Bounds on the magnetization curve of the spin-1 Heisenberg antiferromagnet on the simple cubic lattice

Spins 1 sit on the infinite simple cubic lattice. Its 3D cell has one site (A), and A(1,0,0) is A shifted by (1,0,0) cells. Each cell's three bonds are equivalent, with J = 1: A–A(1,0,0), A–A(0,1,0), A–A(0,0,1).
H = Σ J Sᵢ·Sⱼ − h Σ Sᶻᵢ counts each bond once, with ħ = 1. Bound the ground-state energy per site e at every h ≥ 0, and the field h* at which all spins become polarized.

Decimal bounds and ranges are rounded outwards (lower ends down, upper ends up). Gaps come from the rounded bounds.

Let c be the mean of ⟨S·S⟩ over the bonds, and m that of ⟨Sᶻ⟩. Then e = 3c − hm. A piece with total spin T has Tᶻ ≤ T, so any rising line under its levels, plotted against T, is an operator inequality in Tᶻ. Averaged over the piece's symmetry copies, it holds for these means in any state. S₁, S₂, … are a piece's spins as listed, and a sum of spins shares its letter with its quantum number.

The bond A–A(1,0,0) has levels −2, −1, 1 at T = 0, 1, 2, so c ≥ max[−2, 2m − 2, 4m − 3].
(a) On the square {A, A(1,1,0), A(1,0,0), A(0,1,0)} (opposite corners first), K = S₁+S₂, L = S₃+S₄ and T = K+L give K·L = (1/2)T(T+1) − (1/2)L(L+1) − (1/2)K(K+1). Its lowest level for each T is −6, −5, −3, 0, 4 at T = 0, 1, 2, 3, 4, and Tᶻ averages to 4m. So
  4c ≥ max[−6, 4m − 6, 8m − 7, 12m − 9, 16m − 12].
(b) On the six-arm star {A, A(1,0,0), A(−1,0,0), A(0,1,0), A(0,−1,0), A(0,0,1), A(0,0,−1)}, K = S₂+…+S₇ and T = S₁+K give S₁·K = (1/2)T(T+1) − (1/2)K(K+1) − 1. Its lowest level for each T is −2, −3, −4, −5, −6, −7, −1, 6 at T = 0, 1, 2, 3, 4, 5, 6, 7, and Tᶻ averages to 7m. So
  6c ≥ max[−7, 42m − 37, 49m − 43].

Minimizing e under these, with c ≤ 1 and |m| ≤ 1, gives a broken line:
h | optimal c | optimal m | e ≥
0 to 6 | −7/6 | 7/24 | −7/2 − (7/24)h
6 to 9 | −3/4 | 1/2 | −9/4 − (1/2)h
9 to 12 | 0 | 3/4 | −(3/4)h
above 12 | 1 | 1 | 3 − h
As e is concave in h, and its slope is at least −1, only the corners need proof, each by a positive combination of the inequalities:
  h = 0: e = 3c ≥ −7/2
  h = 6: e = 3(c − 2m) ≥ −21/4
  h = 9: e = 3(c − 3m) ≥ −27/4
  h = 12: e = 3(c − 4m) ≥ −9

Trial states give upper bounds. In the cone state the spins have an azimuth advancing by 180°, 180° and 180° per cell along the axes, and one polar angle θ. So e ≤ −3 sin²θ + 3 cos²θ − h cos θ, which is least at cos θ = (1/12)h, up to 1.
State 1 has all spins up: c = 1 and m = 1, so e ≤ 3 − h.

The pieces are added one at a time below. Gaps are relative to 3.000, the size of the trial energy at h = 0. The last column is what the inequalities allow once e is at most the trial energy, before that is rounded.
h | e ≥ from bonds | with (a) | with (b) | e ≤ | gap | m over its saturated value
0 | −6.000 | −4.500 | −3.500 | −3.000 (cone) | 17% | ≤ 0.38
2 | −6.000 | −4.500 | −4.084 | −3.166 (cone) | 31% | ≤ 0.52
4 | −6.000 | −4.750 | −4.667 | −3.666 (cone) | 33% | 0.04 to 0.62
6 | −6.000 | −5.250 | −5.250 | −4.500 (cone) | 25% | 0.16 to 0.75
8 | −7.000 | −6.250 | −6.250 | −5.666 (cone) | 19% | 0.27 to 0.84
10 | −8.000 | −7.500 | −7.500 | −7.166 (cone) | 11% | 0.47 to 0.92

Above h = 12 the lower bound equals the polarized state's energy, so h* ≤ 12. The cone is lower than that state up to h = 12. So h* = 12 exactly.